Replacing the long-range repulsion in a C₁₂H₁₂ hydrocarbon with one hexagon by a short-range lower bound

The molecule is C₁₂H₁₂, with the SMILES C=CC=CC1=CC(=C)C=CC1=C. Its 12 carbons, numbered in that order, have one π orbital each, and the 12 bonds are 1–2–…–8, 9–10–11–12, 5–11 and 7–9. The Hamiltonian is H = −Σ tᵢⱼhᵢⱼ + U Σ nᵢ↑nᵢ↓ + Σ Vᵢⱼ(nᵢ − 1)(nⱼ − 1), where hᵢⱼ = Σσ (c†ᵢσ cⱼσ + h.c.) hops along a bond. The hopping tᵢⱼ is 2.2 eV on 2–3, 4–5, 5–11, 6–7, 7–9 and 10–11, and 2.6 eV on the other bonds, with U = 8 eV. The geometry is idealized as flat, with bonds of 1.4 Å, regular rings, radial bonds from the rings and 120° angles in the chains; 1–2–3–4, 2–3–4–5 and 3–4–5–11 are trans. The last sum has each pair of atoms once. At r Å apart, Vᵢⱼ is the screened form U/(2√(1 + 0.6117r²)) rounded to 0.01 eV, which at the shortest distances gives 2.70 eV at 1.40 Å, 1.87 eV at 2.42 Å and 1.66 eV at 2.80 Å.

E₀ is the lowest energy of this finite Pariser–Parr–Pople model with 12 π electrons. How much of the repulsion can a short-range model keep, while staying below it as an operator?

Bounds are rounded outwards (lower ones down, upper ones up), and the uniform repulsion W is rounded down. Errors come from the printed numbers.

Up to one-body terms the repulsion is ½Σᵢⱼ Vᵢⱼnᵢnⱼ, with Vᵢᵢ = U. Some of its rows are:
atom 1: 8.00, 2.70, 1.87, 1.31, 1.02, 0.98, 0.78, 0.72, 0.68, 0.69, 0.82, 0.78
atom 2: 2.70, 8.00, 2.70, 1.87, 1.31, 1.16, 0.89, 0.78, 0.78, 0.82, 1.02, 0.98
atom 3: 1.87, 2.70, 8.00, 2.70, 1.87, 1.66, 1.16, 0.98, 0.98, 1.02, 1.31, 1.16
atom 4: 1.31, 1.87, 2.70, 8.00, 2.70, 1.87, 1.31, 1.02, 1.16, 1.31, 1.87, 1.66
atom 5: 1.02, 1.31, 1.87, 2.70, 8.00, 2.70, 1.87, 1.31, 1.66, 1.87, 2.70, 1.87
atom 6: 0.98, 1.16, 1.66, 1.87, 2.70, 8.00, 2.70, 1.87, 1.87, 1.66, 1.87, 1.31

Put xᵢ = nᵢ − 1, so that Σxᵢ = 0; all eigenvalues below are on such neutral vectors. If V − W is positive semidefinite on them, dropping ½x·(V − W)x can only lower the energy. This is Onsager's argument, and it leaves the repulsion W and a one-body potential. The simpler model's ground state, tried in the full H, also gives an upper bound. A uniform on-site W can be as large as V's least eigenvalue, 4.592 eV, whose charge pattern is (0.02, −0.05, 0.15, −0.26, 0.51, −0.36, 0.35, −0.08, −0.27, 0.29, −0.46, 0.16). With W = 4.59 eV, the dropped term's mean in H's numerical ground state is spread over V's eigenvectors as follows.

eigenvalue v | ⟨x²⟩ along it | ½(v − 4.59)⟨x²⟩
4.592 | 0.5825 | 0.001
4.820 | 0.5116 | 0.059
4.876 | 0.5012 | 0.072
5.033 | 0.5025 | 0.111
5.328 | 0.4928 | 0.182
5.491 | 0.4541 | 0.205
6.119 | 0.2223 | 0.170
6.452 | 0.1896 | 0.177
7.668 | 0.1116 | 0.172
8.977 | 0.1327 | 0.291
11.287 | 0.0366 | 0.123

A small semidefinite program then chooses, for each of three ranges, a W that is positive semidefinite on neutral vectors and makes that mean nearly least, and V − W ⪰ 0 is checked exactly after rounding. The longest-ranged W is not shown. The table has each entry where some W isn't 0.

atom or pair | V | W on-site | W up to one bond
1 | 8.00 | 6.04 | 6.39
2 | 8.00 | 4.18 | 6.01
3 | 8.00 | 4.93 | 5.17
4 | 8.00 | 4.58 | 5.33
5 | 8.00 | 4.41 | 5.36
6 | 8.00 | 5.00 | 5.51
7 | 8.00 | 3.89 | 5.07
8 | 8.00 | 6.02 | 5.68
9 | 8.00 | 4.90 | 5.76
10 | 8.00 | 5.03 | 5.81
11 | 8.00 | 3.93 | 5.09
12 | 8.00 | 6.02 | 5.33
1–2 | 2.70 | 0 | 1.03
2–3 | 2.70 | 0 | 0.40
3–4 | 2.70 | 0 | 0.22
4–5 | 2.70 | 0 | 0.48
5–6 | 2.70 | 0 | 0.37
5–11 | 2.70 | 0 | 0.35
6–7 | 2.70 | 0 | 0.37
7–8 | 2.70 | 0 | 0.22
7–9 | 2.70 | 0 | 0.36
9–10 | 2.70 | 0 | 0.72
10–11 | 2.70 | 0 | 0.38
11–12 | 2.70 | 0 | 0.12

Each interacting model's energy is certified by Barta's inequality in Lieb's cone of spin-reflection-positive states, in about 4.2 s. The best determinant found, which breaks spin symmetry with |n↑ − n↓| up to 0.66, gives −20.850 eV, which is 2.574 eV above the last row's upper bound. Errors are measured from that bound, as shares of this correlation energy.

W | largest eigenvalue of V − W | dropped term's mean in H's state | Σ⟨nᵢ↑nᵢ↓⟩ in the simpler model | E₀ ≥ | E₀ ≤ | lower bound's error
none (Hartree) | 11.29 | 10.138 | 3.00 | −36.670 | −20.173 | 515%
uniform on-site | 6.70 | 1.563 | 2.05 | −25.108 | −23.285 | 65%
on-site | 6.48 | 1.081 | 1.98 | −24.589 | −23.329 | 45%
up to one bond | 4.74 | 0.559 | 1.94 | −24.014 | −23.390 | 23%
up to two bonds | 2.60 | 0.262 | 1.90 | −23.693 | −23.418 | 10%
all of V | 0.00 | 0.000 | 1.87 | −23.425 | −23.424 | –

Cutting V off in the fluctuations x, while keeping the one-body potential, isn't safe. Taking U alone or U and the bonds' Vᵢⱼ as W leaves least eigenvalues of −3.41 and −3.93 eV in V − W, and gives energies of about −19.200 and −23.313 eV, both above E₀.